Bounds on the spin states of a ligand-bridged pair of spin-1/2 ions, with a hole

The cluster has three orbitals and three electrons, with model parameters in eV:
- ions A and B: orbital d₁ at ε = −3; U = 5
- ligand L: orbital p at ε = −4; U = 4
Each atom has Σ εᵢnᵢ + U Σ nᵢ↑nᵢ↓. The hopping −t Σσ (c†ᵢσ cⱼσ + h.c.) has t = 0.8 for A(d₁)–L(p) and B(d₁)–L(p).

E(S) is this finite model's lowest energy with total spin S, measured from −10 eV, the rounded minimum without hopping. Which spin is lowest, and how much of the Hilbert space does a proof need?

Bounds are rounded outwards (lower ones down, upper ones up, after a tiny safety margin that can shift even round values). Unless stated otherwise, differences and percentages come from the printed numbers, and those marked ≤ are rounded up.

Write n(s) for an atom with n electrons and spin s. The atomic multiplets used below are
- A and B: 0(0) at 0; 1(1/2) at −3; 2(0) at −1
- L: 0(0) at 0; 1(1/2) at −4; 2(0) at −4

Sort the states of spin S into classes by the multiplet on each atom, merging classes that differ by a symmetry of the bond pattern. If a state's parts have lengths xₖ, then ⟨H⟩ ≥ Σ fₖxₖ² − 2Σ τₖₗxₖxₗ, where fₖ is class k's atomic energy and τₖₗ, for l < k, is the norm of the hopping between two classes. So this comparison matrix's lowest eigenvalue bounds E(S) from below. The matrix has four classes for S = 1/2 and one class for S = 3/2.

class | A L B | f | τ to earlier rows, S = 1/2 | τ to earlier rows, S = 3/2 | x² at the bound, S = 1/2 | true weight
1 | 1(1/2) 1(1/2) 1(1/2) | 0 | – | – | 0.836 | 0.836
2 | 1(1/2) 2(0) 0(0) | 3 | 1.39 to 1 | no such state | 0.120 | 0.120
3 | 2(0) 1(1/2) 0(0) | 5 | 0.800 to 2 | no such state | 0.006 | 0.006
4 | 2(0) 0(0) 1(1/2) | 6 | 1.39 to 1, 0.800 to 3 | no such state | 0.038 | 0.038

With their entries unrounded, the matrices' lowest eigenvalues are at least −0.8209 and −0.0001. Next, keep all states below a cut in f. Alone they give an upper bound. Keeping their coupling to the rest, whose own block is replaced by floors from its comparison matrix, gives a lower bound. For S = 1/2 the cuts keep 2 and 6 of 8 states. The last row is a verified diagonalization, and the others took 0.04 s in all.

method | E(1/2) | E(3/2)
classes by charge alone | ≥ −0.821 | ≥ −0.001
classes by multiplet | ≥ −0.821 | ≥ −0.001
cut at 1 eV | [−0.821, 0.001] | [−0.001, 0.001]
cut at 6 eV | [−0.821, −0.557] | [−0.001, 0.001]
all states | [−0.8209, −0.8208] | [−0.0001, 0.0001]

For S = 1/2 the multiplet bound is tight to 10⁻⁶ eV before rounding. The ground state is a doublet, and the quartet is 820.7 to 821.0 meV higher. Given its upper bound, the rows down to classes by charge alone already exclude the other spin shown.

With every hopping scaled, the bound by multiplet and a numerical eigenvector give these brackets.

factor | E(1/2) | E(3/2) | width/|E(1/2)|
0.25 | [−0.05927, −0.05926] | [−0.00001, 0.00001] | ≤0.02%
0.5 | [−0.22901, −0.22900] | [−0.00001, 0.00001] | ≤0.01%
1.5 | [−1.62364, −1.62363] | [−0.00001, 0.00001] | ≤0.01%
2 | [−2.54168, −2.54167] | [−0.00001, 0.00001] | ≤0.01%